Which solvable potential comes closest to a linear potential with a Yukawa centre?

In the continuum in three dimensions, H = −∇² + V(r) (ħ = 1, mass ½), with V(r) = r − 4e^(−0.5r)/r. With n radial nodes, bound the levels (n = 0, ℓ = 1), (n = 1, ℓ = 0), (n = 0, ℓ = 2) and (n = 2, ℓ = 0) by pointwise comparison with solvable potentials. Errors, in brackets, are relative to the kinetic energy.

Bounds are rounded outwards (lower ones down, upper ones up). Errors and the gap come from the printed numbers.

Let U be V plus the centrifugal term. If U − W ≥ c everywhere, min–max puts each level above c plus W's level, and U − W ≤ c puts it below. Each c is proved in interval arithmetic, for rounded parameters. Only some of the forms tried are listed. On each side the last is the best, leaving aside any that barely improves on a simpler one. Errors are measured from the middle of the node count's interval.

For n = 0, ℓ = 1, U = r − 4e^(−0.5r)/r + 2/r², and a validated node count gives 2.2582 < E < 2.2583, with a kinetic energy near 2.03.
- The Coulomb form, W = s(s − 1)/r² − b/r, has the level −b²/(2n + 2s)². With s = 2 and b = 5.48: W = 2/r² − 5.48/r and U − W ≥ 3.893, tightest at r ≈ 1.5. Adding −(5.48/4)² ≈ −1.877 gives E ≥ 2.01 (12%).
- The Pöschl–Teller form, W = α²s(s − 1)/sinh²(αr) − α²b(b + 1) sech²(αr), has the level −α²(b − s − 2n)² if b > s + 2n. With α = 0.52, s = 1.45 and b = 3.62: W = 0.176436/sinh²(0.52r) − 4.52227776 sech²(0.52r) and U − W ≥ 3.431, tightest at r ≈ 0.79 and 2.1. Adding −(0.52·2.17)² ≈ −1.273 gives E ≥ 2.15 (5.3%).
- From below, the search found no gain from moving s away from 2 in the Coulomb form.
- The oscillator form, W = s(s − 1)/r² + b²r², has the level b(4n + 2s + 1). With s = 2 and b = 0.698: W = 2/r² + 0.487204r² and U − W ≤ −0.672, tightest at r ≈ 1.9. Adding 0.698·5 ≈ 3.490 gives E ≤ 2.82 (28%).
- The trigonometric Rosen–Morse form, W = s(s − 1)α²/sin²(αr) − bα cot(αr), has the level −b²/(2n + 2s)² + α²(n + s)² inside a wall at π/α. With α = 0.53, s = 2.07 and b = 4.62: W = 0.62216541/sin²(0.53r) − 2.4486 cot(0.53r) and U − W ≤ 2.3226, tightest at r ≈ 0.83 and 2.2. Adding 1.0971² − (4.62/4.14)² ≈ −0.0417 gives E ≤ 2.281 (1.1%).
- From above, the search found no gain from moving s away from 2 in the oscillator form.
The gap is 6.5%. This is how far the two best curves lie from U:
r | 0.58 | 1 | 1.6 | 2.4 | 3.3
probability inside r | 2% | 14% | 49% | 86% | 98%
Pöschl–Teller, below | 0.187 | 0.036 | 0.045 | 0.018 | 0.344
trigonometric Rosen–Morse, above | 0.040 | 0.004 | 0.011 | 0.004 | 0.155

For n = 1, ℓ = 0, U = r − 4e^(−0.5r)/r, and a validated node count gives 2.5769 < E < 2.5770, with a kinetic energy near 2.32.
- Pöschl–Teller, with α = 1.2, s = 0.62 and b = 2.99: W = −0.339264/sinh²(1.2r) − 17.179344 sech²(1.2r) and U − W ≥ 1.8, tightest at r ≈ 0.12 and 1.8. Adding −(1.2·0.37)² ≈ −0.197 gives E ≥ 1.60 (42%).
- Coulomb, with s = 1 and b = 5.48: W = −5.48/r and U − W ≥ 3.893, tightest at r ≈ 1.5. Adding −(5.48/4)² ≈ −1.877 gives E ≥ 2.01 (24%).
- Oscillator, with s = 1 and b = 0.505: W = 0.255025r² and U − W ≤ 0.458, tightest at r ≈ 2.6. Adding 0.505·7 ≈ 3.535 gives E ≤ 4.00 (61%).
- Trigonometric Rosen–Morse, with α = 0.59, s = 1.01 and b = 4.1: W = 0.00351581/sin²(0.59r) − 2.419 cot(0.59r) and U − W ≤ 2.2719, tightest at r ≈ 2.4. Adding 1.1859² − (4.1/4.02)² ≈ 0.3662 gives E ≤ 2.639 (2.7%).

For n = 0, ℓ = 2, U = r − 4e^(−0.5r)/r + 6/r², and a validated node count gives 3.7069 < E < 3.7070, with a kinetic energy near 1.87.
- Coulomb, with s = 3 and b = 7.91: W = 6/r² − 7.91/r and U − W ≥ 5.188, tightest at r ≈ 2.3. Adding −(7.91/6)² ≈ −1.738003 gives E ≥ 3.44 (14%).
- Pöschl–Teller, with α = 0.27, s = 2.42 and b = 8.06: W = 0.25051356/sinh²(0.27r) − 5.32342044 sech²(0.27r) and U − W ≥ 5.9971, tightest at r ≈ 1.5 and 3.1. Adding −(0.27·5.64)² ≈ −2.3189 gives E ≥ 3.678 (1.5%).
- Oscillator, with s = 3 and b = 0.511: W = 6/r² + 0.261121r² and U − W ≤ 0.416, tightest at r ≈ 2.6. Adding 0.511·7 ≈ 3.577 gives E ≤ 4.00 (16%).
- Trigonometric Rosen–Morse, with α = 0.39, s = 3.34 and b = 6.99: W = 1.18875276/sin²(0.39r) − 2.7261 cot(0.39r) and U − W ≤ 3.125, tightest at r ≈ 1.6 and 3.2. Adding 1.3026² − (6.99/6.68)² ≈ 0.6018 gives E ≤ 3.727 (1.1%).

For n = 2, ℓ = 0, U = r − 4e^(−0.5r)/r, and a validated node count gives 4.487 < E < 4.488, with a kinetic energy near 2.40.
- Pöschl–Teller, with α = 0.75, s = 0.57 and b = 5.17: W = −0.13786875/sinh²(0.75r) − 17.94313125 sech²(0.75r) and U − W ≥ 3.485, tightest at r ≈ 0.12 and 2.9. Adding −(0.75·0.6)² ≈ −0.203 gives E ≥ 3.28 (50%).
- Coulomb, with s = 1 and b = 7.9: W = −7.9/r and U − W ≥ 5.183, tightest at r ≈ 2.3. Adding −(7.9/6)² ≈ −1.734 gives E ≥ 3.44 (44%).
- Oscillator, with s = 1 and b = 0.386: W = 0.148996r² and U − W ≤ 1.492, tightest at r ≈ 3.8. Adding 0.386·11 ≈ 4.246 gives E ≤ 5.74 (52%).
- Trigonometric Rosen–Morse, with α = 0.48, s = 1.07 and b = 4.55: W = 0.01725696/sin²(0.48r) − 2.184 cot(0.48r) and U − W ≤ 3.06, tightest at r ≈ 0.28 and 3.8. Adding 1.4736² − (4.55/6.14)² ≈ 1.622 gives E ≤ 4.69 (8.4%).

By these comparisons, the step from (n = 0, ℓ = 1) up to (n = 1, ℓ = 0) is between −0.28 and 0.49, which leaves their order open.